Casimir bounds for a Heisenberg magnet in a field on a bow tie

Site i has spin sᵢ and spin vector Sᵢ (ħ = 1). Enclose the lowest eigenvalue E₀ of
  (a) H = 3S₁·S₂ − S₁·S₃ − S₂·S₃ − S₃·S₄ − S₃·S₅ + 3S₄·S₅ − 2Σᵢ Sᵢᶻ, with all spins 1/2
  (b) H = 5S₁·S₂ + 4S₁·S₃ + 4S₂·S₃ + 4S₃·S₄ + 4S₃·S₅ + 5S₄·S₅ − 3Σᵢ Sᵢᶻ, with all spins 1/2

(a) Giving each term its own lowest eigenvalue, E₀ ≥ −21/2. Larger blocks can do better, and the addition of angular momenta solves some of them.

If the spins of two groups of sites add up to p ≥ q, the scalar product of their spin vectors is at least −q(p + 1). Two groups of sites whose spins add up to p and q have, at total spin S, a scalar product of at least [S(S+1) − p(p+1) − q(q+1)]/2. When a block's field μ equals one of its allowed values of S, S(S+1)/2 − μS is least there. Allowing single bonds to take shares of the field, write H as the sum of the left sides in
  −S₁·S₃ ≥ −1/4
  −S₂·S₃ ≥ −1/4
  −S₃·S₄ ≥ −1/4
  −S₃·S₅ ≥ −1/4
  2(−S₃ᶻ) ≥ −1
  S₁·S₂ ≥ −(1/2)·(3/2) = −3/4
  2[S₁·S₂ − (S₁ + S₂)ᶻ] ≥ 2[(2 − 2·(3/4))/2 − 1] = −3/2
  S₄·S₅ ≥ −3/4
  2[S₄·S₅ − (S₄ + S₅)ᶻ] ≥ −3/2
The shared terms add up: 1 + 2 = 3 for S₁·S₂, S₄·S₅. So E₀ ≥ −13/2 = −6.5. Allowing stars (a site with some of its neighbours) gains nothing. Allowing fully connected groups gains nothing.

For an upper bound, take the state with
  the singlets S₁·S₂ = S₄·S₅ = −3/4
  S₃ᶻ = 1/2
A bond between separate factors of the state gives ⟨Sᵢᶻ⟩⟨Sⱼᶻ⟩. This gives ⟨H⟩ = 3·(−3/4) + 3·(−3/4) − 2·(1/2) = −11/2 = −5.5.

Hence −6.5 ≤ E₀ ≤ −5.5, a gap of 18% of the trial energy's depth below the spectrum's mean (at 0). Numerically (uncertified) E₀ ≈ −5.5000, so the lower bound has all of the slack.

(b) Term by term, E₀ ≥ −27.

Allowing single bonds to take shares of the field, write H as the sum of the left sides in
  2S₁·S₂ ≥ −2·(1/2)·(3/2) = −3/2
  3[S₁·S₂ − (S₁ + S₂)ᶻ] ≥ 3[(2 − 2·(3/4))/2 − 1] = −9/4
  4S₁·S₃ ≥ −4·(1/2)·(3/2) = −3
  4S₂·S₃ ≥ −3
  (5/2)S₃·S₄ ≥ −(5/2)·(1/2)·(3/2) = −15/8
  (3/2)[S₃·S₄ − (S₃ + S₄)ᶻ] ≥ (3/2)[(2 − 2·(3/4))/2 − 1] = −9/8
  (5/2)S₃·S₅ ≥ −15/8
  (3/2)[S₃·S₅ − (S₃ + S₅)ᶻ] ≥ −9/8
  (7/2)S₄·S₅ ≥ −(7/2)·(1/2)·(3/2) = −21/8
  (3/2)[S₄·S₅ − (S₄ + S₅)ᶻ] ≥ −9/8
Here 2 + 3 = 5 for S₁·S₂; 5/2 + 3/2 = 4 for S₃·S₄, S₃·S₅; −3/2 − 3/2 = −3 for S₃ᶻ, S₄ᶻ, S₅ᶻ; 7/2 + 3/2 = 5 for S₄·S₅. So E₀ ≥ −39/2 = −19.5.

Allowing stars, write H as the sum of the left sides in
  (9/4)[S₁·S₂ − (S₁ + S₂)ᶻ] ≥ (9/4)[(2 − 2·(3/4))/2 − 1] = −27/16
  (3/4)[S₁·S₃ − (S₁ + S₃)ᶻ] ≥ (3/4)[(2 − 2·(3/4))/2 − 1] = −9/16
  (3/4)[S₂·S₃ − (S₂ + S₃)ᶻ] ≥ −9/16
  (3/4)[S₃·S₄ − (S₃ + S₄)ᶻ] ≥ −9/16
  (3/4)[S₃·S₅ − (S₃ + S₅)ᶻ] ≥ −9/16
  (9/4)[S₄·S₅ − (S₄ + S₅)ᶻ] ≥ −27/16
  (11/8)S₁·(S₂ + S₃) ≥ −(11/8)·(1/2)·2 = −11/8
  (11/8)S₂·(S₁ + S₃) ≥ −11/8
  (15/8)S₃·(S₁ + S₂ + S₄ + S₅) ≥ −(15/8)·(1/2)·3 = −45/16
  (11/8)S₄·(S₃ + S₅) ≥ −11/8
  (11/8)S₅·(S₃ + S₄) ≥ −11/8
Here 9/4 + 11/8 + 11/8 = 5 for S₁·S₂, S₄·S₅; −9/4 − 3/4 = −3 for S₁ᶻ, S₂ᶻ; 3/4 + 11/8 + 15/8 = 4 for S₁·S₃, S₂·S₃; −3/4 − 3/4 − 3/4 − 3/4 = −3 for S₃ᶻ; 3/4 + 15/8 + 11/8 = 4 for S₃·S₄, S₃·S₅; −3/4 − 9/4 = −3 for S₄ᶻ, S₅ᶻ. So E₀ ≥ −223/16 = −13.9375.

Over all pairs of a group with total spin S, Σ Sᵢ·Sⱼ = [S(S+1) − Σ sᵢ(sᵢ+1)]/2. Allowing fully connected groups, write H as the sum of the left sides in
  (3/2)[S₁·S₂ − (S₁ + S₂)ᶻ] ≥ −9/8
  (3/2)[S₄·S₅ − (S₄ + S₅)ᶻ] ≥ −9/8
  (1/2)S₃·(S₁ + S₂ + S₄ + S₅) ≥ −(1/2)·(1/2)·3 = −3/4
  (5/2)[S₁·S₂ + S₁·S₃ + S₂·S₃] ≥ (5/2)(3/4 − 3·(3/4))/2 = −15/8
  S₁·S₂ + S₁·S₃ + S₂·S₃ − (3/2)(S₁ + S₂ + S₃)ᶻ ≥ (15/4 − 3·(3/4))/2 − 9/4 = −3/2
  (5/2)[S₃·S₄ + S₃·S₅ + S₄·S₅] ≥ −15/8
  S₃·S₄ + S₃·S₅ + S₄·S₅ − (3/2)(S₃ + S₄ + S₅)ᶻ ≥ −3/2
Here 3/2 + 5/2 + 1 = 5 for S₁·S₂, S₄·S₅; −3/2 − 1·(3/2) = −3 for S₁ᶻ, S₂ᶻ, S₄ᶻ, S₅ᶻ; 1/2 + 5/2 + 1 = 4 for S₁·S₃, S₂·S₃, S₃·S₄, S₃·S₅; −1·(3/2) − 1·(3/2) = −3 for S₃ᶻ. So E₀ ≥ −39/4 = −9.75.

For an upper bound, take the state with
  the singlets S₁·S₂ = S₄·S₅ = −3/4
  S₃ᶻ = 1/2
This gives ⟨H⟩ = 5·(−3/4) + 5·(−3/4) − 3·(1/2) = −9.

Hence −9.75 ≤ E₀ ≤ −9, a gap of 8.3% of the trial energy's depth below the spectrum's mean (at 0). Numerically E₀ ≈ −9.0000, so the lower bound has all of the slack.